Grand potential of free fermions on the quartz net at T = 1/4

The infinite quartz net has sites A, B and C in each cell (r₁,r₂,r₃). The bonds are A–B, A–B(−1,0,0), A–C(−1,0,−1), A–C(0,−1,−1), B–C, B–C(0,−1,0) and their translates, where a bare letter means cell 0. Spinless fermions hop with the one-particle matrix h, whose elements are −1 on every bond, at zero chemical potential. With Boltzmann's constant 1, bound W = −T ln 2 − Ω, where Ω is the grand potential per site.

Bounds are rounded outwards (lower ones down, upper ones up), and the gaps between them come from the printed numbers.

Over h's eigenvalues ε, Ω = ⟨ε⟩/2 − T⟨ln 2cosh(ε/2T)⟩. So W is the mean of g(x) = (1/4) ln cosh(2√x) over the spectrum of x = h². As a sum of T ln(1 + x/ν²) over Matsubara frequencies ν, g has derivatives of alternating sign. The largest absolute row sum of h is 4, so x ≤ 16.

Summing the squares in a row of hᵏ gives the diagonal of h²ᵏ.
h²: 4×1² = 4; h⁴: 4² + 12×1² = 28; h⁶: 4×7² + 6×2² + 24×1² = 244; h⁸: 28² + 4×12² + 4×11² + 4×10² + 2×6² + 12×3² + 10×2² + 28×1² = 2492.

For k = 0, 1, …, the moments mₖ = ⟨xᵏ⟩ begin 1, 4, 28, 244, 2492, 28284, 343612, 4367696. The means of (16 − x)xᵏ begin 12, 36, 204, 1412, 11588, 108932.

A Gauss, Radau or Lobatto rule replaces the spectrum by a few weighted nodes with the same moments up to order K, fixing none, one or both ends of x's range as nodes. The others are the roots of a polynomial that is orthogonal under the weight which vanishes at those ends. The rule integrates a Hermite interpolant of g, whose remainder has one sign, so rules with a node at 0 give lower bounds and the others upper bounds.
K = 1: Lobatto gives (3/4) g(0) + (1/4) g(16), so W ≥ 0.456.
   Gauss gives g(4), so W ≤ 0.827.
K = 2: Radau gives (3/7) g(0) + (4/7) g(7), so W ≥ 0.656.
   Radau gives (12/13) g(3) + (1/13) g(16) ≈ 0.640 + 0.141, so W ≤ 0.781.
K = 3: Lobatto gives (6/17) g(0) + (324/527) g(17/3) + (1/31) g(16) ≈ 0 + 0.625 + 0.059, so W ≥ 0.684.
   Gauss, from the roots of x² − 11x + 16, gives 0.6987 g((11 − √57)/2) + 0.3013 g((11 + √57)/2) ≈ 0.339 + 0.407, so W ≤ 0.746.
K = 4: Radau, from the roots of 3x² − 49x + 160, gives (3/10) g(0) + 0.58482 g((49 − √481)/6) + 0.1152 g((49 + √481)/6) ≈ 0 + 0.5198 + 0.1781, so W ≥ 0.697.
   Radau, from the roots of 3x² − 25x + 24, gives 0.5565 g((25 − √337)/6) + 0.4231 g((25 + √337)/6) + (1/49) g(16) ≈ 0.1984 + 0.4954 + 0.0373, so W ≤ 0.732.
K = 5: Lobatto, from the roots of 288x² − 4035x + 11569, gives 0.28265 g(0) + 0.54130 g(4.021) + 0.16530 g(9.989) + 0.010754 g(16) ≈ 0 + 0.4490 + 0.2326 + 0.0196, so W ≥ 0.701.
   Gauss, from the roots of 96x³ − 1791x² + 7573x − 3568, gives 0.4133 g(0.5375) + 0.5072 g(5.464) + 0.07954 g(12.65) ≈ 0.085 + 0.505 + 0.128, so W ≤ 0.718.
K = 6: Radau, from the roots of 446x³ − 10910x² + 77475x − 154673, gives 0.2678 g(0) + 0.43939 g(3.3919) + 0.24355 g(7.5782) + 0.049211 g(13.492) ≈ 0 + 0.3285 + 0.2930 + 0.0819, so W ≥ 0.7034.
   Radau, from the roots of 6540x³ − 106476x² + 386445x − 118783, gives 0.36189 g(0.33824) + 0.5175 g(4.834) + 0.11322 g(11.109) + 0.007406 g(16) ≈ 0.0510 + 0.4792 + 0.1691 + 0.0135, so W ≤ 0.7128.

Gaps are relative to the last row's midpoint, W ≈ 0.707, and some odd K are skipped.
K | W ≥ | W ≤ | gap/W
6 | 0.7034 | 0.7128 | 1.3%
7 | 0.7045 | 0.7098 | 0.75%
8 | 0.7055 | 0.7088 | 0.47%
10 | 0.7065 | 0.7078 | 0.18%
12 | 0.70689 | 0.70737 | 0.068%
14 | 0.70701 | 0.70721 | 0.028%
These rules and 14 exact moments took 0.3 s. The high-temperature series begins 2 − 28/3 + 3904/45 − 48416/45 ≈ −996.5, with growing terms. Over a range of T, K = 8 gives:
T | W ≥ | W ≤
1 | 0.403688 | 0.403690
1/2 | 0.58278 | 0.58295
1/4 | 0.7055 | 0.7088
1/8 | 0.770 | 0.784
1/16 | 0.803 | 0.826

The derivatives of ½√x tanh(√x/2T) and of √x alternate too. At K = 14, the first gives the energy −0.8416 ≤ ⟨H − μN⟩ ≤ −0.8403 per site, hence for the entropy s = (⟨H − μN⟩ − Ω)/T, 0.1547 ≤ s ≤ 0.1608. The second gives −0.861 ≤ Ω ≤ −0.845 at T = 0.